Casimir bounds for Ni₁₄ as a polyhedron of 4 triangles, 7 quadrilaterals and 2 pentagons

All 14 sites are Ni²⁺ (s = 1). H = Σ J Sᵢ·Sⱼ over 25 bonds (model values, cm⁻¹):
J = 10 on the path 1–2–…–14, 1–4, 1–9, 2–8, 3–6, 5–10, 5–12, 6–12, 7–13, 8–14, 9–14, 11–14, 12–14
Bound E₀, the lowest of its 4,782,969 energies, by splitting H into solvable pieces.

Bounds are rounded outwards (lower ones down, upper ones up). Gaps, the slack and its shares come from the printed numbers.

If H is a sum of pieces, E₀ is at least the sum of their lowest eigenvalues. S(A) sums the spins on the sites A, so S(A)² = Σ s(s+1) + 2Σ Sᵢ·Sⱼ. Two such spins of sizes a and b, coupled to c (written a ⊗ b → c), have S(A)·S(B) = [c(c+1) − a(a+1) − b(b+1)]/2. Images are under the 4 symmetries generated by (1 2)(3 4)(5 6)(7 10)(8 9)(11 13) and (1 3)(2 4)(5 8)(6 9)(7 10)(11 13)(12 14).

Minimizing each bond, E₀ ≥ −25×10×1×(1 + 1) = −500. That would need S₁₂·S(5,6,11,13,14) = −5×2 = −10, below its minimum −6.

A star is a site with some of its neighbours. A linear program shares the couplings among stars:
  5 S₁₂·S(5,6,11,13,14) ≥ −5×1×(5 + 1) = −30; likewise S₁₄·S(8,9,11,12,13)
  5 S₅·S(4,6,10,12) ≥ −5×1×(4 + 1) = −25; likewise S₆·S(3,5,7,12), S₈·S(2,7,9,14) and S₉·S(1,8,10,14)
  5 S₁·S(2,4,9) ≥ −5×1×(3 + 1) = −20; likewise S₂·S(1,3,8), S₃·S(2,4,6) and S₄·S(1,3,5)
  5 S₇·S(6,8,13) ≥ −5×1×(3 + 1) = −20; likewise S₁₀·S(5,9,11)
  5 S₁₁·S(10,12,14) ≥ −5×1×(3 + 1) = −20; likewise S₁₃·S(7,12,14)
Pairs in several pieces get their full J: 2×5 = 10 on 1–2, 1–4, 1–9, 5–6, 5–10, 5–12, 7–13, 11–12, 12–14 (and pairs equivalent by symmetry). So E₀ ≥ −2×30 − 4×25 − 4×20 − 2×20 − 2×20 = −320. No weights do better: ⟨Sᵢ·Sⱼ⟩ = −1 on 1–2, 1–4, 5–6, 5–10, 5–12, 11–12; −2 on 1–9, 7–13, 12–14 (and images) obeys all such inequalities at this energy. But it makes S(11,12,14)² = 6 + 2×(−2×1 − 2) = −2, below its minimum 0.

Adding triangles:
  5 S₁·S(2,4,9) ≥ −5×1×(3 + 1) = −20; likewise S₂·S(1,3,8), S₃·S(2,4,6) and S₄·S(1,3,5)
  5 S₇·S(6,8,13) ≥ −5×1×(3 + 1) = −20; likewise S₁₀·S(5,9,11)
  5 S₁₁·S(10,12,14) ≥ −5×1×(3 + 1) = −20; likewise S₁₃·S(7,12,14)
  5 S₅·S(4,10) ≥ −5×1×(2 + 1) = −15; likewise S₆·S(3,7), S₈·S(2,7) and S₉·S(1,10)
  5 S(5,6,12)² ≥ 0; likewise S(8,9,14)²
  2.5 S(11,12,14)² ≥ 0; likewise S(12,13,14)²
Pairs in several pieces get their full J: 2×5 = 10 on 1–2, 1–4, 1–9, 5–10, 7–13, 11–12, 12–14 (and pairs equivalent by symmetry). Subtract the squares' s(s+1) terms, 45×2 = 90. So E₀ ≥ −4×20 − 2×20 − 2×20 − 4×15 − 90 = −310. Bicliques such as S(1,3)·S(2,4) gain nothing.

Any state's mean energy bounds E₀ from above. A collinear state with 2, 4, 6, 9, 11, 13 down frustrates 5–10, 5–12, 7–8, 8–14, 12–14 and gives −20×10 + 5×10 = −150. In a coupled state Sᵢ acts as gᵢS(A) (projection theorem), with g = 1 at first. Joining A to B adds the energy K times the product S(A)·S(B), where K = Σ J gᵢgⱼ over the bonds between them:
  Align S(2,4,9) to 3: g = 1/3.
  Align S(7,14) to 2: g = 1/2.
  Align S(10,12) to 2: g = 1/2.
  S(10,12) with S₁₁, 2 ⊗ 1 → 1: product (2 − 6 − 2)/2 = −3, K = 2×10×(1/2) = 10, energy −30; g scales by (6 − 3)/2 = 3/2 and −1/2.
  S₁ with S(2,4,9), 1 ⊗ 3 → 2: product (6 − 2 − 12)/2 = −4, K = 3×10×(1/3) = 10, energy −40; g scales by (2 − 4)/6 = −1/3 and 4/3.
  S(7,14) with S₁₃, 2 ⊗ 1 → 1: product (2 − 6 − 2)/2 = −3, K = 2×10×(1/2) = 10, energy −30; g scales by (6 − 3)/2 = 3/2 and −1/2.
  S(1,2,4,9) with S₆, 2 ⊗ 1 → 3: product (12 − 6 − 2)/2 = 2, K = 0, energy 0; g scales by (6 + 2)/12 = 2/3 and 1/3.
  S₅ with S(10,11,12), 1 ⊗ 1 → 1: product (2 − 2 − 2)/2 = −1, K = 2×10×(3/4) = 15, energy −15; g scales by 1/2 and 1/2.
  S(1,2,4,6,9) with S(5,10,11,12), 3 ⊗ 1 → 2: product (6 − 12 − 2)/2 = −4, K = 10×(8/27)×(1/2) + 10×(1/3)×(1/2) + 10×(1/3)×(3/8) + 10×(8/27)×(3/8) = 595/108, energy −595/27; g scales by (12 − 4)/6 = 4/3 and −1/3.
  S(1,2,4,5,6,9,10,11,12) with S₃, 2 ⊗ 1 → 1: product (2 − 6 − 2)/2 = −3, K = 2×10×(32/81) + 10×(4/9) = 1000/81, energy −1000/27; g scales by (6 − 3)/2 = 3/2 and −1/2.
  S(1…6,9,10,11,12) with S(7,13,14), 1 ⊗ 1 → 1: product (2 − 2 − 2)/2 = −1, K = 10×(2/3)×(3/4) + 10×(16/27)×(3/4) + 10×(1/8)×(3/4) + 10×(−1/2)×(−3/16) + 10×(−3/16)×(3/4) = 2855/288, energy −2855/288; g scales by 1/2 and 1/2.
  S(1…7,9…14) with S₈, 1 ⊗ 1 → 0: product (0 − 2 − 2)/2 = −2, K = 2×10×(8/27) + 2×10×(3/8) = 725/54, energy −725/27.
So E₀ ≤ −2×30 − 40 − 15 − 595/27 − 1000/27 − 2855/288 − 725/27 < −210.83, with S = 0.

method | certified E₀ | relative gap to −240.25
25 bonds | ≥ −500.00 | 108%
+ 128 stars | ≥ −320.00 | 33%
+ 4 triangles | ≥ −310.00 | 29%
+ 8 bicliques | ≥ −310.00 | 29%
+ mixtures of S(A)², S(B)², S(A)·S(B) on pairs, ≤ 6 connected sites, stars or bicliques (0.4 s) | ≥ −275.24 | 15%
SDP, ⟨O†O⟩ ≥ 0 for O linear in the spins (29 moments, <0.1 s) | ≥ −354.70 | 48%
SDP, O quadratic (1137 moments, 2 s) | ≥ −249.56 | 3.9%
collinear | ≤ −150.00 | 38%
coupled | ≤ −210.83 | 12%
matrix-product state (80 multiplets kept, S = 0, 2 s) | ≤ −240.25 | 0

Uncertified ⟨Sᵢ·Sⱼ⟩, averaged over images, in the matrix-product state (coupled state in brackets): −1.290 (−1.259) on 1–2, −1.137 (−1.259) on 1–4, −1.108 (−0.963) on 1–9, −0.533 (−0.630) on 5–6, −1.021 (−0.611) on 5–10, −0.750 (−0.611) on 5–12, −1.259 (−1.500) on 7–13, −1.223 (−0.797) on 11–12, 0.816 (0.141) on 12–14. The last split's slack, −240.25 + 310 = 69.75, divides among its pieces by how far their means in that state (from unrounded correlations) exceed their minima:
piece | mean | minimum | share with images
5 S(5,6,12)² | 9.7 | 0 | 28%
5 S₅·S(4,10) | −10.64 | −15 | 25%
2.5 S(11,12,14)² | 6.9 | 0 | 20%
5 S₁·S(2,4,9) | −17.7 | −20 | 13%
5 S₇·S(6,8,13) | −16.5 | −20 | 10%
5 S₁₁·S(10,12,14) | −18.5 | −20 | 4%